Concavity in a coupling for the spin-1/2 XXZ model on a graph of six sites and nine bonds

The bonds ⟨ij⟩ are 1–2, 1–3, 1–4, 2–4, 2–5, 3–5, 3–6, 4–5, 5–6. H = Σ J [Δ SᵢᶻSⱼᶻ − SᵢˣSⱼˣ − SᵢʸSⱼʸ], in the sector whose total Sᶻ is N below its maximum. Bound the lowest eigenvalue E(Δ) over the whole range given, and at its midpoint the ground-state mean O of dH/dΔ, which is Σ J SᵢᶻSⱼᶻ.
  (a) N = 3; J = 4 on 2–5, 3–6, 4–5, 5–6 and 8 elsewhere; −1 ≤ Δ ≤ 3
  (b) N = 3; J = 8 on 2–4, 3–5 and 4 elsewhere; −3/2 ≤ Δ ≤ 5/2
  (c) N = 3; J = 8 on 1–2, 1–4, 3–5, 4 on 1–3, 2–4, 5–6 and 16 elsewhere; 1 ≤ Δ ≤ 3

Bounds are rounded outwards (lower ones down, upper ones up). Percentages come from the rounded numbers as printed.

(a) No off-diagonal element is positive, so by Perron–Frobenius some ground state is nonnegative and has every symmetry. Up to the site permutation (2 4), and flipping all spins, the amplitudes (with their weights) are ψ₁ on ↓↓↓↑↑↑ (4), ψ₂ on ↓↓↑↓↑↑ (2), ψ₃ on ↓↓↑↑↓↑ (4), ψ₄ on ↓↓↑↑↑↓ (4), ψ₅ on ↓↑↓↑↓↑ (2), ψ₆ on ↓↑↓↑↑↓ (2), ψ₇ on ↓↑↑↑↓↓ (2). The weight w counts the configurations that share an amplitude. H is symmetric for the squared norm Σ wψ², and ⟨H⟩ = Σ wψ(Hψ)/Σ wψ². On the amplitudes, H acts as
  (Hψ)₁ = (−4 − 2Δ)ψ₁ − 4ψ₃ − 2ψ₄ − 2ψ₅ − 4ψ₇
  (Hψ)₂ = 6Δψ₂ − 4ψ₃ − 4ψ₇
  (Hψ)₃ = −4ψ₁ − 2ψ₂ + (−4 − 6Δ)ψ₃ − 6ψ₄ − 4ψ₆
  (Hψ)₄ = −2ψ₁ − 6ψ₃ + (−4 − 4Δ)ψ₄ − 4ψ₅ − 2ψ₇
  (Hψ)₅ = −4ψ₁ − 8ψ₄ − 2Δψ₅ − 2ψ₆ − 2ψ₇
  (Hψ)₆ = −8ψ₃ − 2ψ₅ − 4ψ₇
  (Hψ)₇ = −8ψ₁ − 4ψ₂ − 4ψ₄ − 2ψ₅ − 4ψ₆ − 8Δψ₇

For any positive ψ, the lowest level is a weighted average of the entry-by-entry ratios Hψ/ψ, as the overlap of ψ with that nonnegative ground state shows. So the least ratio is a lower bound (Barta). Barta's bound at the two ends:
  at Δ = −1, ψ = (1, 1, 1, 1, 1, 1, 1) gives Hψ = (−14, −14, −14, −14, −14, −14, −14) and E ≥ −14
  at Δ = 3, ψ = (21, 8, 35, 28, 18, 17, 55) gives Hψ = (−662, −216, −1106, −882, −560, −536, −1736) and E ≥ −158/5 = −31.6
A minimum of linear functions is concave, so in between E lies above the chord through these bounds: E ≥ −18.4 − 4.4Δ.

The trial state (10, 4, 13, 12, 9, 8, 14) gives
  E ≤ [−7600 − 864 − 10608 − 10080 − 3240 − 2848 − 5432 + (−800 + 192 − 4056 − 2304 − 324 − 3136)Δ]/(400 + 32 + 676 + 576 + 162 + 128 + 392) = (−40672 − 10428Δ)/2366,
so −22.800 ≤ E(1) ≤ −21.59. The midpoint's ground state is a trial state at both ends, so E(midpoint ± s) ≤ E(midpoint) ± sO. Thus (−31.6 + 21.59)/2 ≤ O ≤ (−21.59 + 14)/2, or −5.005 ≤ O ≤ −3.795. Numerically (uncertified) E(1) ≈ −21.603 and O ≈ −4.431, so the range is 27% of |O|.

(b) Now
  (Hψ)₁ = (−4 − 3Δ)ψ₁ − 4ψ₃ − 2ψ₄ − 2ψ₅ − 2ψ₇
  (Hψ)₂ = 5Δψ₂ − 4ψ₃ − 2ψ₇
  (Hψ)₃ = −4ψ₁ − 2ψ₂ + (−4 − 5Δ)ψ₃ − 4ψ₄ − 2ψ₆
  (Hψ)₄ = −2ψ₁ − 4ψ₃ + (−4 − 3Δ)ψ₄ − 2ψ₅ − 2ψ₇
  (Hψ)₅ = −4ψ₁ − 4ψ₄ − Δψ₅ − 2ψ₆ − 2ψ₇
  (Hψ)₆ = −4ψ₃ − 2ψ₅ + Δψ₆ − 4ψ₇
  (Hψ)₇ = −4ψ₁ − 2ψ₂ − 4ψ₄ − 2ψ₅ − 4ψ₆ − 5Δψ₇

Barta's bound at the two ends:
  at Δ = −3/2, ψ = (25, 59, 28, 25, 27, 32, 28) gives Hψ = (−519/2, −1221/2, −284, −519/2, −559/2, −326, −290) and E ≥ −10.38
  at Δ = 5/2, ψ = (37, 9, 55, 37, 21, 17, 41) gives Hψ = (−1687/2, −379/2, −2511/2, −1687/2, −929/2, −767/2, −1873/2) and E ≥ −1873/82 ≥ −22.85
The chord gives E ≥ −15.05625 − 3.1175Δ.

The trial state (8, 3, 9, 8, 6, 5, 8) gives
  E ≤ [−3584 − 312 − 4176 − 3584 − 1080 − 800 − 1632 + (−768 + 90 − 1620 − 768 − 72 + 50 − 640)Δ]/(256 + 18 + 324 + 256 + 72 + 50 + 128) = (−15168 − 3728Δ)/1104,
so −16.615 ≤ E(1/2) ≤ −15.42. The ends then give (−22.85 + 15.42)/2 ≤ O ≤ (−15.42 + 10.38)/2, or −3.715 ≤ O ≤ −2.520. Numerically E(1/2) ≈ −15.428 and O ≈ −3.376, so the range is 35% of |O|.

(c) Now
  (Hψ)₁ = (−2 − 5Δ)ψ₁ − 4ψ₃ − 8ψ₄ − 8ψ₅ − 4ψ₇
  (Hψ)₂ = 3Δψ₂ − 16ψ₃ − 2ψ₇
  (Hψ)₃ = −4ψ₁ − 8ψ₂ + (−2 − Δ)ψ₃ − 4ψ₄ − 4ψ₆
  (Hψ)₄ = −8ψ₁ − 4ψ₃ + (−2 − 5Δ)ψ₄ − 4ψ₅ − 8ψ₇
  (Hψ)₅ = −16ψ₁ − 8ψ₄ − 13Δψ₅ − 2ψ₆ − 8ψ₇
  (Hψ)₆ = −8ψ₃ − 2ψ₅ + 7Δψ₆ − 4ψ₇
  (Hψ)₇ = −8ψ₁ − 2ψ₂ − 16ψ₄ − 8ψ₅ − 4ψ₆ − 17Δψ₇

Barta's bound at the two ends:
  at Δ = 1, ψ = (28, 7, 10, 29, 46, 9, 54) gives Hψ = (−1052, −247, −350, −1083, −1728, −325, −2024) and E ≥ −263/7 ≥ −37.58
  at Δ = 3, ψ = (9, 2, 2, 10, 22, 3, 36) gives Hψ = (−561, −86, −114, −626, −1376, −141, −2260) and E ≥ −565/9 ≥ −62.78
The chord gives E ≥ −24.98 − 12.6Δ.

The trial state (4, 1, 1, 4, 8, 1, 11) gives
  E ≤ [−2432 − 76 − 184 − 2624 − 2976 − 136 − 3652 + (−320 + 6 − 4 − 320 − 1664 + 14 − 4114)Δ]/(64 + 2 + 4 + 64 + 128 + 2 + 242) = (−12080 − 6402Δ)/506,
so −50.180 ≤ E(2) ≤ −49.17. The ends then give (−62.78 + 49.17) ≤ O ≤ (−49.17 + 37.58), or −13.610 ≤ O ≤ −11.590. Numerically E(2) ≈ −49.216 and O ≈ −12.659, so the range is 16% of |O|.